Binary alloy on the double hcp lattice, with V₁, V₁′, V₁″, V₄″, ε_A and ε_B

The infinite double hcp lattice has sites (0,0,0), (0,0,2) of type A and (0,1,−1), (1,0,1) of type B, repeated with periods (1,1,0), (−1,2,0) and (0,0,4), with metric R² = x² + xy + y² + 2z². Each site has an occupation n = 0 or 1, and H = Σ V nᵢnⱼ, counting each pair once, with couplings labelled by symmetry class. A solute atom also costs ε_A on type A and ε_B on type B. A solute atom has n = 1, and a host atom n = 0.

class | R² | example | pairs per site
1 | 3 | (0,0,0) to (1,0,1), A–B | 3
1′ | 3 | (0,0,0) to (1,1,0), A–A | 3/2
1″ | 3 | (1,0,1) to (0,2,1), B–B | 3/2
4″ | 9 | (0,1,−1) to (1,0,1), B–B, Δz = ±2 | 3/2

Bound the least energy per site E₀ at each concentration θ from 0 to 1, for (V₁, V₁′, V₁″, V₄″, ε_A, ε_B) = (12, 13, −10, 2, 8, 0), (8, 5, 2, −3, 8, 0) and (6, −6, 7, 2, 0, 2).

With spatial averages θ = ⟨n⟩ and P = ⟨nᵢnⱼ⟩, the energy per site is E = 3V₁P₁ + (3/2)V₁′P₁′ + (3/2)V₁″P₁″ + (3/2)V₄″P₄″ + (1/2)ε_A θ_A + (1/2)ε_B θ_B. An inequality that holds in every state of a small cluster can be averaged over all the cluster's symmetry images. That makes it a linear constraint on these moments in any configuration, periodic or not. Below, a, b, c, … are the values on a cluster's sites, in order, and brackets give the classes of their pairs. Coexisting domains of two structures attain the chord between their points (θ, E). Kanamori's method proves a chord to be E₀ by writing E minus the chord as a sum of nonnegative terms. Overall θ = (θ_A + θ_B)/2.

For (12, 13, −10, 2, 8, 0), E = 4θ_A + 36P₁ + (39/2)P₁′ − 15P₁″ + 3P₄″. A search of periodic cells suggests these structures, with moments (θ_A, θ_B, P₁, P₁′, P₁″, P₄″):
I: the pure host; (0, 0, 0, 0, 0, 0); θ = 0, E = 0
II: solute atoms only where x − y ≡ 1 mod 3 (4-site cell, space group P-6m2); (0, 1/2, 0, 0, 1/2, 0); θ = 1/4, E = −15/2
III: host atoms on type A and solute atoms on type B; (0, 1, 0, 0, 1, 1); θ = 1/2, E = −12
IV: host atoms only where 4x + 3z ≡ 0, 2, 4, 10 mod 12 (12-site cell, space group P6₃22); (1/3, 1, 1/3, 0, 1, 1); θ = 2/3, E = 4/3
V: host atoms only where 4x + 3z ≡ 0, 2 mod 12 (12-site cell, space group P6₃22); (2/3, 1, 2/3, 1/3, 1, 1); θ = 5/6, E = 127/6
VI: the pure solute; (1, 1, 1, 1, 1, 1); θ = 1, E = 95/2

On the pair a (1,0,1), b (0,2,1) [types BB; in class 1″], L₁ = ⟨b(1−a)⟩ = θ_B − P₁″ ≥ 0.
Chord I–II is exact, as E + 30θ = 15L₁ + 19θ_A + 36P₁ + (39/2)P₁′ + 3P₄″ ≥ 0.
On (0,1,−1), (1,0,1) [types BB; in class 4″], L₂ = ⟨(1−a)(1−b)⟩ = 1 − 2θ_B + P₄″ ≥ 0.
Chord II–III is exact, as E − (−18θ − 3) = 15L₁ + 3L₂ + 13θ_A + 36P₁ + (39/2)P₁′ ≥ 0.
On (0,0,0), (1,0,1) [types AB; in class 1], L₃ = ⟨(1−a)(1−b)⟩ = 1 − θ_A − θ_B + P₁ ≥ 0.
Chord III–IV is exact, as E − (80θ − 52) = 2L₁ + 3L₂ + 36L₃ + (39/2)P₁′ + 13(1 − P₁″) ≥ 0.
On the equilateral triangle a (2,−1,0), b (0,0,0), c (1,1,0) [types AAA; all pairs in class 1′], the integer N = a+b+c has ⟨N⟩ = 3θ_A and ⟨N²⟩ = 3θ_A + 6P₁′, so (N−1)(N−2) ≥ 0 gives L₄ = 1 − 3θ_A + 3P₁′ ≥ 0.
Chord IV–V is exact, as E − (119θ − 78) = 3L₂ + 36L₃ + (13/2)L₄ + (35/2)(1 − θ_B) + 15(1 − P₁″) ≥ 0.
On (0,0,0), (1,1,0) [types AA; in class 1′], L₅ = ⟨(1−a)(1−b)⟩ = 1 − 2θ_A + P₁′ ≥ 0.
Chord V–VI is exact, as E − (158θ − 221/2) = 3L₂ + 36L₃ + (39/2)L₅ + 37(1 − θ_B) + 15(1 − P₁″) ≥ 0.

The formation energies E − (95/2)θ are −155/8 (II), −143/4 (III), −91/3 (IV) and −221/12 (V). A linear program at fixed θ also bounds E₀, starting from the range that the one-site moments leave each term alone (Fréchet's inequalities). At the θ of II, III, IV and V these already give E₀ ≥ −15/2, −12, 4/3 and 127/6, which they attain. The L add nothing there.

For (8, 5, 2, −3, 8, 0), E = 4θ_A + 24P₁ + (15/2)P₁′ + 3P₁″ − (9/2)P₄″. The candidates are:
I: θ = 0, E = 0
VII: solute atoms only where 2x + 2y + z ≡ 1 mod 4 (8-site cell, space group Pmmn); (0, 1/2, 0, 0, 1/6, 1/3); θ = 1/4, E = −1
III: θ = 1/2, E = −3/2
IV: θ = 2/3, E = 47/6
V: θ = 5/6, E = 59/3
VI: θ = 1, E = 34

On (0,1,−1), (1,0,1), (0,2,1) [types BBB; bc in class 1″; ab, ac in 4″], (b+c−a)(b+c−a−1) ≥ 0 gives L₆ = θ_B + P₁″ − 2P₄″ ≥ 0.
On the tetrahedron a (0,1,−1), b (1,0,1), c (−1,1,1), d (0,2,1) [types BBBB; bc, bd, cd in 1″; ab, ac, ad in 4″], N = b+c+d−a has ⟨N⟩ = 2θ_B and ⟨N²⟩ = 4θ_B + 6P₁″ − 6P₄″, so N(N−1) ≥ 0 gives L₇ = θ_B + 3P₁″ − 3P₄″ ≥ 0.
Chord I–VII is exact, as E + 4θ = (3/2)L₆ + (1/2)L₇ + 6θ_A + 24P₁ + (15/2)P₁′ ≥ 0.
On the sites of L₇, N = b+c+d−a has ⟨N⟩ = 2θ_B and ⟨N²⟩ = 4θ_B + 6P₁″ − 6P₄″, so (N−1)(N−2) ≥ 0 gives L₈ = 1 − θ_B + 3P₁″ − 3P₄″ ≥ 0.
Chord VII–III is exact, as E − (−2θ − 1/2) = (3/2)L₆ + (1/2)L₈ + 5θ_A + 24P₁ + (15/2)P₁′ ≥ 0.
Chord III–IV is exact, as E − (56θ − 59/2) = 24L₃ + L₈ + 3(1 − θ_B) + (15/2)P₁′ + (3/2)(1 − P₄″) ≥ 0.
Chord IV–V is exact, as E − (71θ − 79/2) = 24L₃ + (5/2)L₄ + L₈ + (21/2)(1 − θ_B) + (3/2)(1 − P₄″) ≥ 0.
Chord V–VI is exact, as E − (86θ − 52) = 24L₃ + (15/2)L₅ + L₈ + 18(1 − θ_B) + (3/2)(1 − P₄″) ≥ 0.
The formation energies E − 34θ are −19/2 (VII), −37/2 (III), −89/6 (IV) and −26/3 (V).

For (6, −6, 7, 2, 0, 2), E = θ_B + 18P₁ − 9P₁′ + (21/2)P₁″ + 3P₄″. The candidates are:
I: θ = 0, E = 0
VIII: solute atoms on type A and host atoms on type B; (1, 0, 0, 1, 0, 0); θ = 1/2, E = −9
IX: host atoms only at (1,0,1), (2,1,1), (1,3,1), (0,1,3), (3,1,3), (1,2,3), with periods (2,2,0), (−2,4,0), (0,0,4) (16-site cell, space group P6₃/mmc); (1, 1/4, 1/4, 1, 0, 0); θ = 5/8, E = −17/4
X: host atoms only where 2x + 3z ≡ 1, 3 mod 6 (12-site cell, space group Cmcm); (1, 1/3, 1/3, 1, 0, 1/9); θ = 2/3, E = −7/3
XI: host atoms only where x − y ≡ 1, 5 mod 6 (8-site cell, space group Pmma); (1, 1/2, 1/2, 1, 1/6, 1/6); θ = 3/4, E = 11/4
XII: host atoms only where 2x + 3z ≡ 1 mod 6 (12-site cell, space group Cmcm); (1, 2/3, 2/3, 1, 1/3, 4/9); θ = 5/6, E = 17/2
XIII: host atoms only at (1,0,1), (1,2,3), with periods (2,2,0), (−2,4,0), (0,0,4) (16-site cell, space group P6₃/mmc); (1, 3/4, 3/4, 1, 1/2, 1/2); θ = 7/8, E = 12
VI: θ = 1, E = 47/2

On the sites of L₅, L₉ = ⟨b(1−a)⟩ = θ_A − P₁′ ≥ 0.
Chord I–VIII is exact, as E + 18θ = 9L₉ + 10θ_B + 18P₁ + (21/2)P₁″ + 3P₄″ ≥ 0.
Chord VIII–IX is exact, as E − (38θ − 28) = 18L₃ + (1 − θ_A) + 9(1 − P₁′) + (21/2)P₁″ + 3P₄″ ≥ 0.
On the sites of L₇, N = a+b+c+d has ⟨N⟩ = 4θ_B and ⟨N²⟩ = 4θ_B + 6P₁″ + 6P₄″, so (N−1)(N−2) ≥ 0 gives L₁₀ = 1 − 4θ_B + 3P₁″ + 3P₄″ ≥ 0.
Chord IX–X is exact, as E − (46θ − 33) = 18L₃ + L₁₀ + 5(1 − θ_A) + 9(1 − P₁′) + (15/2)P₁″ ≥ 0.
On (1,0,1), (2,1,1), (0,2,1) [types BBB; all pairs in class 1″], (a+b+c−1)(a+b+c−2) ≥ 0 gives L₁₁ = 1 − 3θ_B + 3P₁″ ≥ 0.
Chord X–XI is exact, as E − (61θ − 43) = 18L₃ + L₁₀ + (5/2)L₁₁ + (25/2)(1 − θ_A) + 9(1 − P₁′) ≥ 0.
On the sites of L₇, N = a+b+c+d has ⟨N⟩ = 4θ_B and ⟨N²⟩ = 4θ_B + 6P₁″ + 6P₄″, so (N−2)(N−3) ≥ 0 gives L₁₂ = 3 − 8θ_B + 3P₁″ + 3P₄″ ≥ 0.
Chord XI–XII is exact, as E − (69θ − 49) = 18L₃ + (5/2)L₁₁ + L₁₂ + (33/2)(1 − θ_A) + 9(1 − P₁′) ≥ 0.
On the sites of L₁, L₁₃ = ⟨(1−a)(1−b)⟩ = 1 − 2θ_B + P₁″ ≥ 0.
Chord XII–XIII is exact, as E − (84θ − 123/2) = 18L₃ + L₁₂ + (15/2)L₁₃ + 24(1 − θ_A) + 9(1 − P₁′) ≥ 0.
Chord XIII–VI is exact, as E − (92θ − 137/2) = 3L₂ + 18L₃ + (21/2)L₁₃ + 28(1 − θ_A) + 9(1 − P₁′) ≥ 0.
The formation energies E − (47/2)θ are −83/4 (VIII), −303/16 (IX), −18 (X), −119/8 (XI), −133/12 (XII) and −137/16 (XIII).

The searches whose results were kept took 0.6 s.